Uncertainty principles compared for a quadratic-plus-quartic potential on the half-line

(a) A particle on the half-line x > 0, with ψ(0) = 0, has H = −d²/dx² + V with V = x⁴/2 + 2x² (ħ²/2m = 1). E₀ is its lowest energy. Find which inequalities for the kinetic energy T bound E₀, and how well.
(b) As in (a), with V = x⁴ + 2x².
(c) As in (a), with V = 4x⁴ + 2x².

Bounds are rounded outwards (lower ones down, upper ones up). Gaps and percentages come from the rounded numbers as printed.

(a) Writing ψ = xf(x) makes f a radial function in 3 dimensions, with ∇²f = f″ + 2f′/x and weight x².

The radial field x^q has divergence (q + 2)x^(q − 1), so Cauchy–Schwarz gives 4T⟨x^(2q)⟩ ≥ (q + 2)²⟨x^(q − 1)⟩². The power means ⟨x^k⟩^(1/k) grow with k.

Hardy, q = −1. T ≥ (1/4)⟨1/x²⟩, so H ≥ U = x⁴/2 + 2x² + 1/(4x²), and
  x²(U − 13/9) = x⁶/2 + 2x⁴ − 13x²/9 + 1/4 = (x² − 1/3)²(x²/2 + 9/4) + x⁴/12 ≥ 0
gives E₀ ≥ 13/9 > 1.4444.

Coulomb, q = 0. With s = 1/⟨1/x⟩, T ≥ 1/s², while ⟨x⁴⟩ ≥ s⁴ and ⟨x²⟩ ≥ s². So ⟨H⟩ ≥ F = s⁴/2 + 2s² + 1/s², and
  s²(F − 76/25) = s⁶/2 + 2s⁴ − 76s²/25 + 1 = (s² − 3/5)²(s²/2 + 79/40) + (5/8)(s² − 17/25)² ≥ 0
gives E₀ ≥ 76/25 = 3.04.

Heisenberg, q = 1. With s = √⟨x²⟩, T ≥ 9/(4s²), while ⟨x⁴⟩ ≥ s⁴ and ⟨x²⟩ = s². So ⟨H⟩ ≥ F = s⁴/2 + 2s² + 9/(4s²), and
  s²(F − 14/3) = s⁶/2 + 2s⁴ − 14s²/3 + 9/4 = (1/2)s²(s² − 1)² + 3(s² − 31/36)² + 11/432 ≥ 0
gives E₀ ≥ 14/3 > 4.6666.

Upper bound. The mean energy of any trial state is at least E₀. The state f = e^(−ax²/2) has ⟨xⁿ⁺²⟩/⟨xⁿ⟩ = (n + 3)/(2a), and kinetic energy 3a/2. So ⟨H⟩ = 3a/2 + 15/(8a²) + 3/a, which has a minimum near a = 1.83, and a = 9/5 gives E₀ ≤ 27/10 + 125/216 + 5/3 = 5341/1080 < 4.9454.

A more flexible state does better. Take f = (1 + x²/3)φ with φ = e^(−9x²/8), so that f′/φ = −3x³/4 − 19x/12. Averaging over the normalized φ², ⟨xⁿ⁺²⟩/⟨xⁿ⟩ = 2(n + 3)/9, so ⟨x²⟩ = 2/3, ⟨x⁴⟩ = 20/27, ⟨x⁶⟩ = 280/243 and ⟨x⁸⟩ = 560/243. Then
  norm = ⟨x⁴/9 + 2x²/3 + 1⟩ = 20/243 + 4/9 + 1 = 371/243
  kinetic = ⟨9x⁶/16 + 19x⁴/8 + 361x²/144⟩ = 35/54 + 95/54 + 361/216 = 881/216
  potential = ⟨x⁸/18 + 5x⁶/9 + 11x⁴/6 + 2x²⟩ = 280/2187 + 1400/2187 + 110/81 + 4/3 = 2522/729
and E₀ ≤ (881/216 + 2522/729)/(371/243) = 43963/8904 < 4.9375.

So 4.6666 ≤ E₀ ≤ 4.9375, a gap of 5.5% of the zero-point energy. Numerically (uncertified) E₀ ≈ 4.93460. On the same scale the lower bounds 1.4444, 3.0400 and 4.6666 miss it by 71%, 38% and 5.4%, and the upper bounds 4.9454 and 4.9375 by 0.22% and 0.059%.

(b) Hardy, q = −1. T ≥ (1/4)⟨1/x²⟩, so H ≥ U = x⁴ + 2x² + 1/(4x²), and
  x²(U − 3/2) = x⁶ + 2x⁴ − 3x²/2 + 1/4 = x²(x² − 1/4)² + (5/2)(x² − 5/16)² + 3/512 ≥ 0
gives E₀ ≥ 3/2 = 1.5.

Coulomb, q = 0. With s = 1/⟨1/x⟩, T ≥ 1/s², while ⟨x⁴⟩ ≥ s⁴ and ⟨x²⟩ ≥ s². So ⟨H⟩ ≥ F = s⁴ + 2s² + 1/s², and
  s²(F − 16/5) = s⁶ + 2s⁴ − 16s²/5 + 1 = s²(s² − 1/2)² + 3(s² − 23/40)² + 13/1600 ≥ 0
gives E₀ ≥ 16/5 = 3.2.

Heisenberg, q = 1. With s = √⟨x²⟩, T ≥ 9/(4s²), while ⟨x⁴⟩ ≥ s⁴ and ⟨x²⟩ = s². So ⟨H⟩ ≥ F = s⁴ + 2s² + 9/(4s²), and
  s²(F − 101/20) = s⁶ + 2s⁴ − 101s²/20 + 9/4 = (s² − 4/5)²(s² + 239/80) + (49/80)(s² − 26/35)² ≥ 0
gives E₀ ≥ 101/20 = 5.05.

Upper bound. The state f = e^(−ax²/2) has ⟨xⁿ⁺²⟩/⟨xⁿ⟩ = (n + 3)/(2a), and kinetic energy 3a/2. So ⟨H⟩ = 3a/2 + 15/(4a²) + 3/a, which has a minimum near a = 2.09, and a = 2 gives E₀ ≤ 3 + 15/16 + 3/2 = 87/16 = 5.4375.

A more flexible state does better. Take f = (1 + 3x²/8)φ with φ = e^(−21x²/16), so that f′/φ = −63x³/64 − 15x/8. Averaging over the normalized φ², ⟨xⁿ⁺²⟩/⟨xⁿ⟩ = 4(n + 3)/21, so ⟨x²⟩ = 4/7, ⟨x⁴⟩ = 80/147, ⟨x⁶⟩ = 320/441 and ⟨x⁸⟩ = 1280/1029. Then
  norm = ⟨9x⁴/64 + 3x²/4 + 1⟩ = 15/196 + 3/7 + 1 = 295/196
  kinetic = ⟨3969x⁶/4096 + 945x⁴/256 + 225x²/64⟩ = 45/64 + 225/112 + 225/112 = 2115/448
  potential = ⟨9x⁸/64 + 33x⁶/32 + 5x⁴/2 + 2x²⟩ = 60/343 + 110/147 + 200/147 + 8/7 = 3526/1029
and E₀ ≤ (2115/448 + 3526/1029)/(295/196) < 5.4134.

So 5.0500 ≤ E₀ ≤ 5.4134, a gap of 6.7% of the zero-point energy. Numerically (uncertified) E₀ ≈ 5.40983. On the same scale the lower bounds 1.5000, 3.2000 and 5.0500 miss it by 72%, 41% and 6.7%, and the upper bounds 5.4375 and 5.4134 by 0.51% and 0.066%.

(c) Hardy, q = −1. T ≥ (1/4)⟨1/x²⟩, so H ≥ U = 4x⁴ + 2x² + 1/(4x²), and
  x²(U − 7/4) = 4x⁶ + 2x⁴ − 7x²/4 + 1/4 = (x² − 1/4)²(4x² + 4) ≥ 0
gives E₀ ≥ 7/4 = 1.75.

Coulomb, q = 0. With s = 1/⟨1/x⟩, T ≥ 1/s², while ⟨x⁴⟩ ≥ s⁴ and ⟨x²⟩ ≥ s². So ⟨H⟩ ≥ F = 4s⁴ + 2s² + 1/s², and
  s²(F − 31/8) = 4s⁶ + 2s⁴ − 31s²/8 + 1 = 4s²(s² − 1/2)² + 6(s² − 13/32)² + 5/512 ≥ 0
gives E₀ ≥ 31/8 = 3.875.

Heisenberg, q = 1. With s = √⟨x²⟩, T ≥ 9/(4s²), while ⟨x⁴⟩ ≥ s⁴ and ⟨x²⟩ = s². So ⟨H⟩ ≥ F = 4s⁴ + 2s² + 9/(4s²), and
  s²(F − 19/3) = 4s⁶ + 2s⁴ − 19s²/3 + 9/4 = 4s²(s² − 1/2)² + 6(s² − 11/18)² + 1/108 ≥ 0
gives E₀ ≥ 19/3 > 6.333.

Upper bound. The state f = e^(−ax²/2) has ⟨xⁿ⁺²⟩/⟨xⁿ⟩ = (n + 3)/(2a), and kinetic energy 3a/2. So ⟨H⟩ = 3a/2 + 15/a² + 3/a, which has a minimum near a = 2.96, and a = 3 gives E₀ ≤ 9/2 + 5/3 + 1 = 43/6 < 7.167.

A more flexible state does better. Take f = (1 + x²)φ with φ = e^(−2x²), so that f′/φ = −4x³ − 2x. Averaging over the normalized φ², ⟨xⁿ⁺²⟩/⟨xⁿ⟩ = (n + 3)/8, so ⟨x²⟩ = 3/8, ⟨x⁴⟩ = 15/64, ⟨x⁶⟩ = 105/512 and ⟨x⁸⟩ = 945/4096. Then
  norm = ⟨x⁴ + 2x² + 1⟩ = 15/64 + 3/4 + 1 = 127/64
  kinetic = ⟨16x⁶ + 16x⁴ + 4x²⟩ = 105/32 + 15/4 + 3/2 = 273/32
  potential = ⟨4x⁸ + 10x⁶ + 8x⁴ + 2x²⟩ = 945/1024 + 525/256 + 15/8 + 3/4 = 5733/1024
and E₀ ≤ (273/32 + 5733/1024)/(127/64) = 14469/2032 < 7.121.

So 6.333 ≤ E₀ ≤ 7.121, a gap of 11% of the zero-point energy. Numerically (uncertified) E₀ ≈ 7.1141. On the same scale the lower bounds 1.750, 3.875 and 6.333 miss it by 75%, 46% and 11%, and the upper bounds 7.167 and 7.121 by 0.74% and 0.097%.